Bounds on the charge dispersion of a superconducting island with Josephson energy 6 cos φ + 10 cos 4φ − 6 cos 6φ

A superconducting island has H = 4(n − g)² + V in units of its charging energy e²/2C, with V = 6 cos φ + 10 cos 4φ − 6 cos 6φ. The phase φ has period 2π, and n = −i d/dφ counts Cooper pairs, with no cut-off. The offset charge is g. Bound the charge dispersion, Δ, which is the ground energy at g = ½ minus that at g = 0.

Bounds, including derived ones, are rounded outwards (lower ones down, upper ones up). The relative width of Δ's interval comes from the printed numbers.

Gauging g away makes ψ periodic at g = 0 and antiperiodic at g = ½. Let E₀ be the lowest periodic level, and E₊ and E₋ the lowest even and odd antiperiodic ones, so that Δ = min(E₊, E₋) − E₀. In z = cos φ, V = −192z⁶ + 368z⁴ − 188z² + 6z + 16. Each of these states has the sign of a known function G, so μₜ = ∫zᵗ Gψ dφ are moments of a positive measure (Handy and Bessis). Write (H − E)Gh = GR, with primes for d/dz. Then ∫GRψ = 0 for h = zᵗ is their recursion, and their Hankel minors are nonnegative.
For E₀, with G = 1 and μ₀ = 1:
  R = (4z² − 4)h″ + 4zh′ + (−192z⁶ + 368z⁴ − 188z² + 6z + 16 − E)h
  −192μₜ₊₆ + 368μₜ₊₄ − 188μₜ₊₂ + 6μₜ₊₁ + [4(t² + 4) − E]μₜ − 4t(t − 1)μₜ₋₂ = 0
  μ₆ = (16 − E + 6μ₁ − 188μ₂ + 368μ₄)/192
  μ₇ = (20μ₁ − Eμ₁ + 6μ₂ − 188μ₃ + 368μ₅)/192
  μ₈ = (272 − 23E + 138μ₁ − 3940μ₂ − 12Eμ₂ + 72μ₃ + 6208μ₄)/2304
  μ₄μ₆ − μ₅² = (16μ₄ − Eμ₄ + 6μ₁μ₄ − 188μ₂μ₄ + 368μ₄² − 192μ₅²)/192 ≥ 0
For E₊, with G = cos(φ/2) and μ₀ = 1:
  R = (4z² − 4)h″ + (8z − 4)h′ + (−192z⁶ + 368z⁴ − 188z² + 6z + 17 − E)h
  −192μₜ₊₆ + 368μₜ₊₄ − 188μₜ₊₂ + 6μₜ₊₁ + [(4t² + 4t + 17) − E]μₜ − 4tμₜ₋₁ − 4t(t − 1)μₜ₋₂ = 0
  μ₆ = (17 − E + 6μ₁ − 188μ₂ + 368μ₄)/192
  μ₇ = (−4 + 25μ₁ − Eμ₁ + 6μ₂ − 188μ₃ + 368μ₅)/192
  μ₈ = (295 − 23E + 42μ₁ − 3832μ₂ − 12Eμ₂ + 72μ₃ + 6208μ₄)/2304
  μ₄μ₆ − μ₅² = (17μ₄ − Eμ₄ + 6μ₁μ₄ − 188μ₂μ₄ + 368μ₄² − 192μ₅²)/192 ≥ 0
For E₋, with G = sin(φ/2) and μ₀ = 1:
  R = (4z² − 4)h″ + (8z + 4)h′ + (−192z⁶ + 368z⁴ − 188z² + 6z + 17 − E)h
  −192μₜ₊₆ + 368μₜ₊₄ − 188μₜ₊₂ + 6μₜ₊₁ + [(4t² + 4t + 17) − E]μₜ + 4tμₜ₋₁ − 4t(t − 1)μₜ₋₂ = 0
  μ₆ = (17 − E + 6μ₁ − 188μ₂ + 368μ₄)/192
  μ₇ = (4 + 25μ₁ − Eμ₁ + 6μ₂ − 188μ₃ + 368μ₅)/192
  μ₈ = (295 − 23E + 234μ₁ − 3832μ₂ − 12Eμ₂ + 72μ₃ + 6208μ₄)/2304
  μ₄μ₆ − μ₅² = (17μ₄ − Eμ₄ + 6μ₁μ₄ − 188μ₂μ₄ + 368μ₄² − 192μ₅²)/192 ≥ 0

An h with R > 0 contradicts this, and so excludes E. For G = 1 and E = −2.8,
  h = −z⁸ + 30z⁷ − 20z⁶ − 60z⁵ + 56z⁴ + 23z³ − 41z² + 26.5z − 13.3
  h′ = −8z⁷ + 210z⁶ − 120z⁵ − 300z⁴ + 224z³ + 69z² − 82z + 26.5
  h″ = −56z⁶ + 1260z⁵ − 600z⁴ − 1200z³ + 672z² + 138z − 82
  R = 192z¹⁴ − 5760z¹³ + 3472z¹² + 22560z¹¹ − 17924z¹⁰ − 32142z⁹ + 32145.2z⁸ + 20980z⁷ − 26454.4z⁶ − 6404z⁵ + 9988.4z⁴ + 832.4z³ − 1455.4z² − 27.6z + 77.96
R is positive for −1 < z < 1, with minimum 1.0 at z ≈ −0.845. Here h changes sign at z ≈ 0.989. Kept only where h < 0, so that hR < 0, the test function is a trial state of energy below E, so E₀ < −2.8.
For G = sin(φ/2) and E = −5,
  h = z⁶ − 2.2z⁴ + 0.3z³ + 1.5z² − 0.1z + 0.58
  h′ = 6z⁵ − 8.8z³ + 0.9z² + 3z − 0.1
  h″ = 30z⁴ − 26.4z² + 1.8z + 3
  R = −192z¹² + 790.4z¹⁰ − 57.6z⁹ − 1285.6z⁸ + 135.6z⁷ + 1044.24z⁶ − 82.4z⁵ − 411.16z⁴ + 13.6z³ + 68.56z² + 5.28z + 0.36
R is positive for −1 < z < 1, with minimum 0.21 at z ≈ −0.970. As h > 0 too, the local energy E + R/h exceeds E, and E₋ > −5 (Barta).
The table has the best bounds found as more moments are used, each with an exactly checked h. Diagonalization guides the search for E.

moments up to | E₀ | E₊ | E₋ | Δ | seconds
z⁶ | [−16.6, 16.1] | [−15.7, 17.2] | [−15.6, 17.2] | ≤ 33.8 | 0.1
z⁸ | [−14.8, 3.6] | [−10.4, 13.7] | [−13.0, 3.6] | ≤ 18.4 | 0.1
z¹⁰ | [−8.7, 1.8] | [−4.3, 10.1] | [−8.7, 1.6] | ≤ 10.3 | 0.2
z¹² | [−5.2, −0.1] | [−1.8, 2.4] | [−4.5, −1.7] | ≤ 3.5 | 0.2
z¹⁶ | [−3.72, −3.52] | [0.72, 1.16] | [−3.66, −3.49] | ≤ 0.23 | 0.3
z²⁰ | [−3.6254, −3.6160] | [0.922, 0.937] | [−3.5763, −3.5669] | [0.0397, 0.0585] | 0.4
z²⁴ | [−3.62087, −3.62046] | [0.92900, 0.92915] | [−3.57156, −3.57135] | [0.04890, 0.04952] | 0.6
z²⁸ | [−3.6206685, −3.6206645] | [0.9290735, 0.9290799] | [−3.5714609, −3.5714597] | [0.0492036, 0.0492088] | 1

The last interval for Δ has a width of 1.1×10⁻⁴ times its midpoint. At g = ½ the ground state is odd about φ = 0 in this gauge, and the first excitation energy lies in [4.5005332, 4.5005408].

The same method gives Δ as the capacitance is scaled, with V and the unit of energy kept.

factor | Δ
0.5 | [0.40602, 0.40613]
1 | [0.0492036, 0.0492088]
2 | [0.00239853, 0.00239951]
3 | [0.0002108458, 0.0002108482]